One qubit and two modes with transverse coupling

With Pauli matrices X, Y, Z and untruncated oscillators a and b, in units of a's quantum,
H = 0.5Z + a†a + 0.5b†b + 0.5X(a + a†) + 0.5X(b + b†).
Bound the ground energy E from below, by sums of squares and by constraints on the ground state's moments.

Bounds are rounded outwards (lower ones down, upper ones up). Gaps and percentages come from the printed numbers, unless stated otherwise.

H is real and commutes with Z(−1)^(a†a + b†b). A Ritz state with up to 12 quanta gives E ≤ −0.90273724, which is S ≈ 0.403 below the uncoupled level at −0.500. Dropping the squares A†A with A = 0.5X + a and 0.5A†A with A = X + b leaves −0.75 + 0.5Z, so E ≥ −1.2500, a gap of 0.86 S.

Any other squares A†A may be dropped too, if what remains acts on the qubit alone. Letting A combine a, a†, b, b† and qubit operators of the same symmetry gives −0.9819, closing 77% of that gap. Further terms in A, the best pair first:
Zb and Zb†: −0.9334, 91% closed (in their place, the pair with Za would reach about −0.9553).
Za and Za†: −0.9269, 93% closed.

Pruned and rounded, such a certificate is H = R + Σ Qᵢⱼvᵢ†vⱼ, with Q positive semidefinite and given by its lower triangle:
v = (X, iY, a, a†, b, b†, Zb, Zb†),
Q = [0.485; −0.27, 0.392; 0.448, −0.068, 0.98; 0.052, −0.068, 0, 0.02; 0.143, −0.009, −0.017, −0.004, 0.207; 0.037, −0.052, 0.004, 0.017, −0.015, 0.017; −0.083, 0.255, 0.022, −0.024, 0.02, −0.012, 0.249; −0.04, 0.065, 0.024, −0.022, 0.012, −0.02, 0.015, 0.027].
Expanding reproduces H's terms with oscillators, for example:
Xa: 0.448 + 0.052 = 0.5
Xb: 0.143 + 0.037 + 0.255 + 0.065 = 0.5
a†a: 0.98 + 0.02 = 1
b†b: 0.207 + 0.017 + 0.249 + 0.027 = 0.5
iYa: 0.068 − 0.068 = 0
iYb: 0.083 − 0.04 + 0.009 − 0.052 = 0
ab: 0.004 − 0.004 = 0
b†a: −0.017 + 0.017 = 0
b²: −0.015 + 0.015 = 0
Zab: 0.024 − 0.024 = 0
What remains is R = −0.941, so E ≥ −0.941. This short version closes 89% of the first gap.

Allowing every A that is linear in the oscillators is the same as minimizing ⟨H⟩ over moments of degree 2 with all ⟨A†A⟩ ≥ 0, and gives −0.9269. An eigenstate also has ⟨[H, O]⟩ = 0, which that optimum violates. Of the most violated cases, these four gain most, with shares from unrounded bounds:
[H, Xb] = −0.5 − 0.5Xb + iYb has the mean 0.061. Imposed alone, it closes 20% of what is left.
[H, Xa] = −0.5 − Xa + iYa has the mean 0.034. Imposed alone, it closes 3.2% of what is left.
[H, iYb] = −0.5Z + Xb − 0.5iYb − Zab − Za†b − Zb² − Zb†b has the mean 0.062. Imposed alone, it closes 1.1% of what is left.
[H, iYa] = −0.5Z + Xa − iYa − Za² − Za†a − Zab − Zb†a has the mean 0.032. Imposed alone, it closes under 1% of what is left.
A ground state has ⟨O†[H, O]⟩ ≥ 0 as well, since O cannot lower its energy. The cases that limit the fourth moments are
O = a²: ⟨Xa†²a + 2a†²a²⟩ ≤ 0.
O = ab: ⟨0.5(Xa†b†a + Xa†b†b) + 1.5a†b†ab⟩ ≤ 0.
O = b²: ⟨Xb†²b + b†²b²⟩ ≤ 0.

In the table O runs over the products whose commutator fits the degree, and ⟨Oᵢ†[H, Oⱼ]⟩ is a positive matrix.
constraints | moments | lower bound | gap/S | time
degree 2: squares | 17 | −0.9269 | 0.060 | 10 ms
and [H, O] | 17 | −0.9115 | 0.022 | 10 ms
and O†[H, O] | 17 | −0.9115 | 0.022 | 30 ms
degree 4: squares alone | 75 | −0.9269 | 0.060 | 50 ms
and O†[H, O] for O = a², ab, b² | 75 | −0.9051 | 0.0059 | 40 ms
and [H, O] | 75 | −0.90346 | 0.0018 | 50 ms
and O†[H, O] | 75 | −0.90273757 | 8.2e-7 | 0.1 s
Squares of degree 4 alone gain nothing, as their quartic terms cannot cancel. The solver's residuals are bounded with the ground state's ‖aᵏψ‖ ≤ 0.5ᵏ and ‖bᵏψ‖ ≤ 1, which follow from taking those powers for O. Maximizing ⟨H⟩ under the last row's constraints gives E ≤ −0.9027355 with no trial state.

With ⟨H⟩ held below the Ritz bound, the sixth row encloses these moments of the equal mixture of ground states:
moment | first row's optimum (uncertified) | proved
⟨Z⟩ | −0.510 | [−0.526, −0.519]
⟨Xa⟩ | −0.417 | [−0.392, −0.389]
⟨Xb⟩ | −0.765 | [−0.695, −0.687]
⟨a²⟩ | 0.209 | [0.194, 0.196]
⟨a†a⟩ | 0.187 | [0.165, 0.168]
⟨b†b⟩ | 0.647 | [0.54, 0.56]